Weighted cluster bounds for the t–J–V model on a chain with triangles, pentagons and five sites per cell at n = 3/5

Spin-½ electrons move on an infinite one-dimensional lattice with sites A, B, C, D and E in each cell, and the operators c are projected so that no site is doubly occupied. Each cell's bonds, with the far end's cell offset in brackets, are of four types:
  α: A–D, B–D, B–E(1), E–A(1)
  β: C–D, C–E
  γ: D–E
  δ: C–C(1)
Coordination numbers are 2 for A and B, and 4 for C, D and E.

  H = Σ_bonds [−t T_ij + V n_i n_j + J(S_i·S_j − (1/4) n_i n_j)],

with T_ij = Σ_σ (c†_iσ c_jσ + h.c.), n_i = n_i↑ + n_i↓ and S_i the spin at i. Here t = 1, V = 3 and J = 0.4. There are n = 3/5 electrons per site, or 3 per cell, and e is the ground-state energy per site. How well do clusters of 2 to 10 sites bound e from below?

Bounds are rounded outwards (lower ones down, upper ones up), and levels are rounded down unless marked “about”; a tiny safety margin can shift even round values. Unless stated otherwise, gaps and percentages come from the printed numbers.

Single bonds. Sharing each site's terms equally among its bonds writes H − μ Σ n_i, with μ = 11.5, as a sum of two-site operators h.
  α, 4 per cell (1 = A, 2 = D): h = −T_12 + 0.4 S_1·S_2 + 2.9 n_1 n_2 − 5.75 n_1 − 2.875 n_2. With N = 0 to 2 electrons the lowest levels are 0, −4.3125 − 0.0625√785 ≥ −6.0637 and −6.025.
  β, 2 per cell (1 = C, 2 = D): h = −T_12 + 0.4 S_1·S_2 + 2.9 n_1 n_2 − 2.875(n_1 + n_2). The levels are 0, −3.875 and −3.15.
  γ, 1 per cell (1 = D, 2 = E): the same h as β.
  δ, 1 per cell (1 = C, 2 = C): the same h as β.
A cell has ⟨Σ n_i⟩ = 3, so e ≥ [4 × (−6.0637) + 2 × (−3.875) − 3.875 − 3.875 + 11.5 × 3]/5 ≥ −1.0510.

Upper bounds come from trial states. Uncorrelated sites, filled at random, have energy 1.6704. A Fermi sea with one fixed spin direction on each site (a net spin of 0.30 per site) gives e ≤ 0.1993. Matrix-product states of bond dimension 16, 40 and 100 give e ≤ 0.1558, 0.1497 and 0.1490. A gap is the distance from a lower bound to 0.1490, relative to the energy 1.6704 − 0.1490 = 1.5214 gained over the uncorrelated sites.

Anderson's clusters. Averaging a ground state over the lattice's symmetries keeps its energy and gives equivalent terms equal means. The equivalent sites are A ~ B and D ~ E. So if a cluster operator h has the same total coefficient, for each type of term, as one cell of H − μ Σ n_i, then 5e − 3μ = ⟨h⟩, which is at least the lowest level λ of h over all sectors of particle number and Sᶻ. Each bound has its own best μ, and a cluster's means refer to a mixture of the lowest states of h with the right density. Several clusters (I, II, …) may share h, and then their λ add. In equal sharing, each of them counts once for every symmetric copy that it has per cell. The table gives the lower bound on e when each total is shared equally, and when the shares are optimized. Sites are named by position, so B1 is site B of cell 1.
row | sites | shape | bonds | largest sector | equal weights | optimized | gap | seconds
(a) | C0 D0 E0; A0 C0 D0; C0 D0 C1 | triangle; path; path | 2β 1γ; 1α 1β; 1β 1δ | 6 | −1.0444 | −0.3252 | 31% | 0.1
(b) | C0 D0 E0; B0 D0 E1; C0 D0 C1 | triangle; path; path | 2β 1γ; 2α; 1β 1δ | 6 | −0.8779 | −0.1898 | 22% | 0.1
(c) | A0 C0 D0 E0; C0 D0 E0 C1 | triangle, one dangling site; triangle, one dangling site | 1α 2β 1γ; 2β 1γ 1δ | 12 | −0.8704 | −0.2252 | 25% | 0.1
(d) | B0 C0 D0 E0 C1 | triangle, two dangling sites | 1α 2β 1γ 1δ | 30 | −0.7577 | −0.1777 | 21% | 0.1
(e) | B0 C0 D0 E0 C1 E1 | triangle, 5-ring | 2α 3β 1γ 1δ | 90 | −0.4826 | −0.0025 | 10% | 0.2
(f) | A0 B0 C0 D0 E0 C1 | triangle, three dangling sites | 2α 2β 1γ 1δ | 90 | −0.4398 | −0.0507 | 13% | 0.1
(g) | B0 C0 D0 E0 C1 D1 E1 | two triangles, 5-ring | 2α 4β 2γ 1δ | 210 | −0.4700 | 0.0353 | 7.5% | 0.2
(h) | B0 C0 C1 D1 E1 A2 C2 | triangle, four dangling sites | 2α 2β 1γ 2δ | 210 | −0.4276 | −0.0012 | 9.9% | 0.3
(i) | B0 C0 D0 E0 A1 C1 D1 E1 | two triangles, two 5-rings | 4α 4β 2γ 1δ | 560 | 0.0660 | 0.0660 | 5.5% | 0.2
(j) | B0 C0 D0 C1 D1 E1 A2 C2 | triangle, 5-ring, two dangling sites | 3α 3β 1γ 2δ | 560 | −0.4359 | 0.0803 | 4.5% | 1
(k) | A0 B0 C0 D0 E0 A1 C1 D1 E1 | two triangles, two 5-rings, one dangling site | 5α 4β 2γ 1δ | 1680 | −0.0584 | 0.0712 | 5.1% | 4
(l) | B0 C0 D0 C1 D1 E1 A2 C2 D2 | triangle, two 5-rings | 4α 4β 1γ 2δ | 1680 | −0.3888 | 0.0967 | 3.4% | 2
(m) | B0 C0 D0 E0 A1 B1 C1 D1 E1 A2 | two triangles, two 5-rings, two dangling sites | 6α 4β 2γ 1δ | 4200 | −0.0758 | 0.0742 | 4.9% | 8
With equal weights (g), (j), (k), (l) and (m) each lose to some smaller cluster. Optimized, (j) with 8 sites beats every equal-weight row. At equal size, optimized (j) beats (i) and (l) beats (k) despite having fewer bonds.

Number the sites as listed, from 1. Row (a) has bonds β 12 13, γ 23 in I, α 13, β 23 in II and β 12, δ 13 in III. Its optimized weights, at μ = 8.7, round to
  h on I = −T_23 + 0.4 S_2·S_3 + 9.2(n_1 n_2 + n_1 n_3)/2 + 2.9 n_2 n_3 − 4.6 n_1 − 7.2(n_2 + n_3)/2.
  h on II = −4 T_13 − 0.5 T_23 + 1.6 S_1·S_3 + 1.1 S_2·S_3 + 11.6 n_1 n_3 − 1.36 n_2 n_3 − 17.4 n_1 + 0.77 n_2 − 11.7 n_3.
  h on III = −1.5 T_12 − T_13 − 0.3 S_1·S_2 + 0.4 S_1·S_3 − 2.04 n_1 n_2 + 2.9 n_1 n_3 − 2.28 n_1 − 2.59 n_3 + 1.5 n_2.
With 0, 1, 2, … electrons the lowest levels are about 0.00, −4.600, −4.600, 0.00 on I; 0.00, −19.464, −19.471, −19.474 on II; 0.00, −3.655, −3.658, −2.84 on III. The proved minima give e ≥ [−4.6001 − 19.4739 − 3.6583 + 8.7 × 3]/5 ≥ −0.3265. A separate certificate, not shown, has less rounded coefficients, and its own minima over all particle numbers give −0.3252.

Row (d) has bonds α 13, β 23 24, γ 34, δ 25. Its optimized weights, at μ = 7.38, round to
  h = −4 T_13 − 1.86 T_23 − 0.14 T_24 − T_34 − T_25 + 1.6 S_1·S_3 + 0.3 S_2·S_3 + 0.5 S_2·S_4 + 0.4 S_3·S_4 + 0.4 S_2·S_5 + 11.6 n_1 n_3 + 3.01 n_2 n_3 + 2.79 n_2 n_4 + 2.9 n_3 n_4 + 2.9 n_2 n_5 − 14.76 n_1 − 5.15 n_2 − 2.23 n_5 − 12.78 n_3 − 1.98 n_4.
The levels are about 0.00, −18.02, −23.036, −23.026, −21.63, −15.36. The proved minimum gives e ≥ [−23.0359 + 7.38 × 3]/5 ≥ −0.1792. A separate certificate with less rounded coefficients gives −0.1777.

Row (f) has bonds α 14 24, β 34 35, γ 45, δ 36. Its optimized weights, at μ = 6.58, round to
  h = −4(T_14 + T_24)/2 − 1.7 T_34 − 0.3 T_35 − T_45 − T_36 + 1.6(S_1·S_4 + S_2·S_4)/2 + S_3·S_4 − 0.2 S_3·S_5 + 0.4 S_4·S_5 + 0.4 S_3·S_6 + 11.6(n_1 n_4 + n_2 n_4)/2 + 4.04 n_3 n_4 + 1.76 n_3 n_5 + 2.9 n_4 n_5 + 2.9 n_3 n_6 − 13.16(n_1 + n_2)/2 − 4.32 n_3 − 2.26 n_6 − 11.79 n_4 − 1.37 n_5.
The levels are about 0.00, −13.38, −16.76, −19.992, −19.994, −18.53, −11.09. The proved minimum gives e ≥ [−19.9942 + 6.58 × 3]/5 ≥ −0.0509. A separate certificate with less rounded coefficients gives −0.0507.

Row (l) has bonds α 13 16 67 79, β 23 45 46 89, γ 56, δ 24 48. In its certificate, at μ = 6.53, h is the sum over rows of the coefficient times the average of the operators.
operators | equal share | mean at equal shares (uncertified) | optimized coefficient, rounded
T_ij on α bonds, total −4:
  T_13, T_79 | 1/2 | 0.68 | −1.22
  T_16, T_67 | 1/2 | 0.25 | −2.78
T_ij on β bonds, total −2:
  T_23, T_89 | 1/2 | 0.30 | −0.51
  T_45 | 1/4 | 0.30 | −0.35
  T_46 | 1/4 | 0.09 | −1.14
S_i·S_j on α bonds, total 1.6:
  S_1·S_3, S_7·S_9 | 1/2 | −0.02 | 0.4
  S_1·S_6, S_6·S_7 | 1/2 | −0.01 | 1.2
n_i n_j on α bonds, total 11.6:
  n_1 n_3, n_7 n_9 | 1/2 | 0.03 | 5.68
  n_1 n_6, n_6 n_7 | 1/2 | 0.05 | 5.92
S_i·S_j on β bonds, total 0.8:
  S_2·S_3, S_8·S_9 | 1/2 | −0.10 | 0.35
  S_4·S_5 | 1/4 | 0.001 | −0.02
  S_4·S_6 | 1/4 | −0.001 | 0.47
n_i n_j on β bonds, total 5.8:
  n_2 n_3, n_8 n_9 | 1/2 | 0.14 | −0.59
  n_4 n_5 | 1/4 | 0.05 | 2.67
  n_4 n_6 | 1/4 | 0.01 | 3.72
n_i on C, total −6.53:
  n_2, n_8 | 2/3 | 0.94 | −1.74
  n_4 | 1/3 | 0.08 | −4.79
n_i on D and E, total −13.06:
  n_3, n_9 | 1/2 | 0.17 | −4.88
  n_5 | 1/4 | 0.93 | −1.8
  n_6 | 1/4 | 0.08 | −6.38
The terms that leave no choice add −T_56 − (T_24 + T_48)/2 + 0.4 S_5·S_6 + 2.9 n_5 n_6 + 0.4(S_2·S_4 + S_4·S_8)/2 + 2.9(n_2 n_4 + n_4 n_8)/2 − 13.06(n_1 + n_7)/2.
The levels are about 0.00, −8.71, −14.47, −19.06, −19.105, −19.108, −19.06, −18.97, −17.42, −10.61. The proved minimum gives e ≥ [−19.1076 + 6.53 × 3]/5 ≥ 0.0964. A separate certificate with less rounded coefficients gives 0.0967. Equal weights let ⟨n_2⟩ exceed ⟨n_4⟩ by 0.86, and the optimum brings both to about 0.61.

Reweighting (l) gains 0.4855, or 90% of its gap at equal weights. By the unrounded bounds of separate runs, reweighting only n_i gives 86% of that gain, only T_ij gives 18%, only n_i n_j gives 9% and only S_i·S_j gives 2%. Reweighting all but n_i gives 28%, all but T_ij gives 98%, all but n_i n_j gives 94% and all but S_i·S_j gives 99%.

The gap 0.0523 of (l) splits among the terms of H by the difference of their uncertified means:
term | coefficient per site | mean in the bound | in the best trial state | part of the gap
T_ij on α bonds | −0.8 | 0.3283 | 0.2635 | 0.052
T_ij on β bonds | −0.4 | 0.5086 | 0.5825 | −0.030
T_ij on γ bonds | −0.2 | 0.4407 | 0.3486 | 0.018
T_ij on δ bonds | −0.2 | 0.3867 | 0.1940 | 0.039
S_i·S_j on α bonds | 0.32 | −0.0743 | −0.0347 | 0.013
n_i n_j on α bonds | 2.32 | 0.2119 | 0.1929 | −0.044
S_i·S_j on β bonds | 0.16 | −0.0144 | −0.0067 | 0.001
n_i n_j on β bonds | 1.16 | 0.0798 | 0.0477 | −0.037
S_i·S_j on γ bonds | 0.08 | −0.0083 | −0.0028 | 0.0004
n_i n_j on γ bonds | 0.58 | 0.0195 | 0.0182 | −0.001
S_i·S_j on δ bonds | 0.08 | −0.0782 | −0.1089 | −0.002
n_i n_j on δ bonds | 0.58 | 0.2860 | 0.3605 | 0.043

Result: 0.0967 ≤ e ≤ 0.1490, a gap of 3.4%. The lower bound comes from the separate certificate for row (l). The best mean-field energy found, 0.1993, is too high by 0.0503 to 0.1026.